Bose–Bose mixture on the plaquette square lattice at filling 1/4 + 1/4

Each site of the infinite plaquette square lattice (disjoint 2×2 plaquettes, joined by link bonds) holds any number of bosons a and b, with n = n_a + n_b. A site has 2 plaquette bonds and 2 link bonds.
H = −Σ_plaquette K_ij − ¼ Σ_link K_ij + Σ u_i, with K_ij = a_i†a_j + b_i†b_j + h.c. and u = 8n_a(n_a − 1) + 8n_b(n_b − 1) + 32n_a n_b.
Bound e, the lowest energy per site at mean density ⟨n_a⟩ = 1/4 and ⟨n_b⟩ = 1/4.

Bounds and percentage ranges are rounded outwards (lower ends down, upper ends up). Gaps and other percentages come from the printed numbers.

Anderson's bound writes H as a sum of overlapping cluster Hamiltonians h, each at least its lowest level. Single bonds need no chemical potential here. Each h conserves N = Σ n, so small N can be diagonalized (levels at or near the minimum are rounded down, to certified floors). For the tail of large N, h is bounded by a sum of one-site floors, since ±K_ij ≤ n_i + n_j, and minimizing over the composition gives u ≥ 8n² − 8n.
A plaquette bond has h = −K₁₂ + 0.4(u₁ + u₂). On |a, b⟩, |ab, 0⟩ (symmetrized) it is [0, −2; −2, 12.8]. For N = 0…2 the lowest levels, with their (N_a, N_b), are 0, −1.0001 (1, 0), −0.574 (2, 0). For whole n the floor is 3.2n² − 4.2n ≥ 5n − 6 on each end, so h ≥ 5N − 12, which is at least 3 from N = 3 on.
A link bond has 1/4 times the h of a plaquette bond.
So e ≥ −1.0001 − 0.2501 ≥ −1.251.

For the star of bonds around a site, let h be 0.53u + 0.29n at the centre, plus the mean of 0.38u + 0.24n − K over its 2 plaquette neighbours, plus the mean of 0.09u + 0.04n − 0.25K over its 2 link neighbours. For N = 0…7 the lowest levels, with their (N_a, N_b), are 0, −0.533 (1, 0), −0.6223 (2, 0), −0.621 (3, 0), −0.531 (4, 0), −0.031 (5, 0), 0.684 (6, 0), 1.517 (7, 0). For whole n the floor is 4.24n² − 5.2n ≥ n − 1.96 on the centre, 1.52n² − 1.9n ≥ n − 1.38 on each of 2 tips and 0.36n² − 0.465n ≥ n − 1.49 on each of 2 tips, so h ≥ N − 7.7, which is at least 0.3 from N = 8 on. The stars add up to H with u replaced by u + 0.57n, so e ≥ −0.285 − 0.6223 ≥ −0.908.

Trial states bound e from above. The best Gutzwiller product of one-site states that was found without phase separation has probabilities P(0), P(1), … ≈ 0.504, 0.492, 0.004, <0.001, … with |⟨a⟩| = 0.39 and |⟨b⟩| = 0.39. From its unrounded amplitudes, on-site energy 0.0761 and hopping −0.7767 give e ≤ −0.700. Products of clusters of 2 sites, holding 1/2 of the plaquette bonds, give −0.738. Those of 4 sites, holding all the plaquette bonds, give −0.795. Separating the species, each at density 1/2, in a cluster product, gives 1/2 × (−0.815) + 1/2 × (−0.815), or e ≤ −0.815.

In the table, a cluster's bonds first have equal weights within a class, each with its share of its ends. Then each u, n_a, n_b and bond gets its own weight. The chemical potential is optimized for every entry. Sectors up to the listed N are certified one by one, on symmetric states, which hold the lowest level by Perron–Frobenius. Gaps from the reweighted bounds to −0.815 are relative to T = 0.898, the size of the hopping energy in the phase-separated state.
clusters | sites | N ≤ | states in the largest sector | e ≥ (equal) | e ≥ (reweighted) | gap | seconds
bonds | 2, 2 | 18 | 50 | −1.251 | −1.251 | 49% | 1
pairs of adjacent bonds of one class | 3, 3 | 5 | 32 | −0.969 | −0.969 | 17% | 0.3
4-rings | 4, 4, 4 | 6 | 100 | −0.997 | −0.967 | 17% | 0.5
stars | 5 | 8 | 1476 | −0.909 | −0.907 | 10% | 3
two 4-rings on one bond | 6, 6 | 9 | 15876 | −0.956 | −0.888 | 8.1% | 37

Once averaged over the lattice's symmetries, a state has the same ⟨n⟩, ⟨u⟩ and ⟨K⟩ throughout each class, and reweighting exploits that. The optimum of the equally weighted two 4-rings on one bond has these uncertified averages (leaving out a cluster whose bonds' best weights are nearly 0, where any missing share lies):
part | averages | its best share of the class's u or K
α: 2 sites of degree 3 | ⟨n⟩ = 0.49, ⟨u⟩ = 0.066 | 0.61
β: 2 sites of degree 2 | ⟨n⟩ = 0.50, ⟨u⟩ = 0.026 | 0.09
γ: 2 sites of degree 2 | ⟨n⟩ = 0.50, ⟨u⟩ = 0.070 | 0.29
1 plaquette bond α–α | ⟨K⟩ = 0.81 | 0.38
2 link bonds α–β | ⟨K⟩ = 0.39 | 0.99
2 plaquette bonds α–γ | ⟨K⟩ = 0.81 | 0.50
1 plaquette bond β–β | ⟨K⟩ = 0.98 | <0.01
1 plaquette bond γ–γ | ⟨K⟩ = 0.83 | 0.12
After reweighting, ⟨u⟩ = 0.083 on sites, ⟨K⟩ = 0.79 to 0.84 on plaquette bonds and ⟨K⟩ = 0.72 on link bonds. Leaving the weights of n, of u or of the bonds unoptimized gives −0.897, −0.918 or −0.954. With all weights free, also making equivalent sites agree on every P(n) up to n = 4 adds nothing visible. Thus −0.888 ≤ e ≤ −0.815, and the Gutzwiller bound is too high by 12% to 21% of T.

With the hopping scaled by s, using reweighted stars:
s | e ≥ | Gutzwiller e ≤
1/4 | −0.210 | −0.160
1/2 | −0.432 | −0.331
3/4 | −0.665 | −0.511
5/4 | −1.158 | −0.899
3/2 | −1.415 | −1.107
2 | −1.948 | −1.547
As e is concave in s, the true hopping energy at s = 1 is at least (−1.948 + 0.815)/1 = −1.133 and at most (−0.815 + 0.21)/0.75 < −0.806.